Free energy of the spin-½ Heisenberg antiferromagnet on the bilayer honeycomb lattice with two types of bond at T = 5

The infinite bilayer honeycomb lattice has sites A, B, C and D in each cell (x,y). With a bare letter meaning cell 0, the bonds of type 1 are the translates of A–B, A–C, A–C(−1,0), A–C(0,−1), B–D, B–D(−1,0) and B–D(0,−1); those of type 2 are the translates of C–D. Each site has Pauli matrices σ = (X, Y, Z), and H is the sum of σᵢ·σⱼ over bonds of type 1 and (1/2) σᵢ·σⱼ over bonds of type 2. Bound f = −T ln tr e^(−H/T) per site.

Bounds are rounded outwards (lower ones down, upper ones up). Gaps and their scale Δ come from the printed numbers, and Δ is rounded up.

Cover the lattice with copies of a tile of N sites. The product of their Gibbs states gives Nf ≤ −T ln tr e^(−H_tile/T) + ⟨cut bonds⟩ (Gibbs–Bogoliubov). For a lower bound, put bonds related by H's symmetries in one class, and divide each coupling in the tile by the share of its class that the tiles keep. H is then the mean of that tiling's symmetric images, and as f is concave in H, Nf is at least the scaled tile's free energy.

The tile 1 = A, 2 = B, 3 = C, 4 = D has these levels.
total spin 0: (−7 − 2√13)/2, (−7 + 2√13)/2
total spin 1: (−3 − 2√5)/2, −1/2, (−3 + 2√5)/2
total spin 2: 7/2
The trace is e^(1.421) + 3e^(0.7472) + 3e^(1/10) + e^(−0.021) + 3e^(−0.147) + 5e^(−7/10) ≈ 19.842, and the cut bonds average zero, so f ≤ −3.7347. Scaling 1–3, 2–4 by 3 makes the trace e^(3.6633) + 3e^(1.517) + 3e^(9/10) + e^(−0.66) + 3e^(−0.92) + 5e^(−3/2) ≈ 62.87, so f ≥ −5.1764.

These are the bounds from the tiles found to keep the most squared coupling, with times that leave out that search.
N | bonds kept | f ≥ | f ≤ | time
4 | 4 of 8 | −5.1764 | −3.7347 | 0.01 s
8 | 10 of 16 | −4.5468 | −3.8123 | 0.03 s
12 | 18 of 24 | −4.2942 | −3.8903 | 2 s

Now order the sites by y, then x, then letter. Give each a shield, a few earlier sites, and let h be its bonds to earlier sites. By strong subadditivity, f is at least the mean over sites of ⟨h⟩ − T[S(site and shield) − S(shield)]. Each term alone is at least −T ln λmax(R), where R is e^(−h/T) traced over the site.
A has the earlier neighbours C(−1,0), C(0,−1), and R has eigenvalues 2.000, 2.377 (×3). Its shield then grows by D(−1,0), D(0,−1), C(1,−1), D(1,−1).
B has the earlier neighbours A, D(−1,0), D(0,−1), and R has eigenvalues 2.139 (×4), 2.725 (×4). Its shield then grows by D(1,−1), C(1,−1), D(2,−1).
C has the earlier neighbour A, and R = 2.139. Its shield then grows by C(1,−1), B, D(1,−1), C(−1,0), C(2,−1).
D has the earlier neighbours C, B, and R has eigenvalues 2.037, 2.218 (×3). Its shield then grows by D(1,−1), C(1,−1), D(−1,0), D(2,−1).
So −(5/4) ln(2.377 × 2.725 × 2.139 × 2.218) gives f ≥ −4.29. The Markov entropy decomposition instead minimizes that mean over density matrices that agree wherever their images under H's symmetries overlap, with shields grown to k sites. Its gap to the best tiling's f ≤ −3.8903 is given relative to Δ = 0.599, the most that the best lower bound lets f lie below −T ln 2.
k | unknown averages | f ≥ | gap/Δ | time
1 | 8 | −4.2602 | 62% | 0.3 s
2 | 9 | −4.1757 | 48% | 0.3 s
3 | 23 | −4.0922 | 34% | 0.4 s
4 | 64 | −4.0708 | 30% | 0.6 s
5 | 218 | −4.0643 | 29% | 3 s
6 | 1018 | −4.0638 | 29% | 20 s

These are some uncertified averages in the density matrices that attain those bounds, with a dash where none of them holds the sites.
average | k = 1 | k = 2 | k = 6
⟨XX⟩ on A, B | −0.305 | −0.302 | −0.225
⟨XX⟩ on A, C | −0.287 | −0.262 | −0.225
⟨XX⟩ on C, D | −0.222 | −0.180 | −0.124
⟨ZZ⟩ on C(−1,0), C(0,−1) | 0.333 | 0.143 | 0.042
⟨ZZ⟩ on A, D(−1,0) | 0.328 | 0.286 | 0.060
⟨ZZ⟩ on A, C(1,−1) | – | −0.404 | −0.018

For comparison, the high-temperature series −T ln 2 − (87/32)T⁻¹ − (57/32)T⁻² + (1073/256)T⁻³ is no bound. It is set beside the bounds on f here.
T | k = 5 ≥ | tiles ≤ | series
20 | −14.004 | −13.964 | −14.003
10 | −7.220 | −7.138 | −7.217
5 | −4.065 | −3.890 | −4.047
5/2 | −2.939 | −2.556 | −2.837
5/4 | −2.844 | −2.204 | −2.035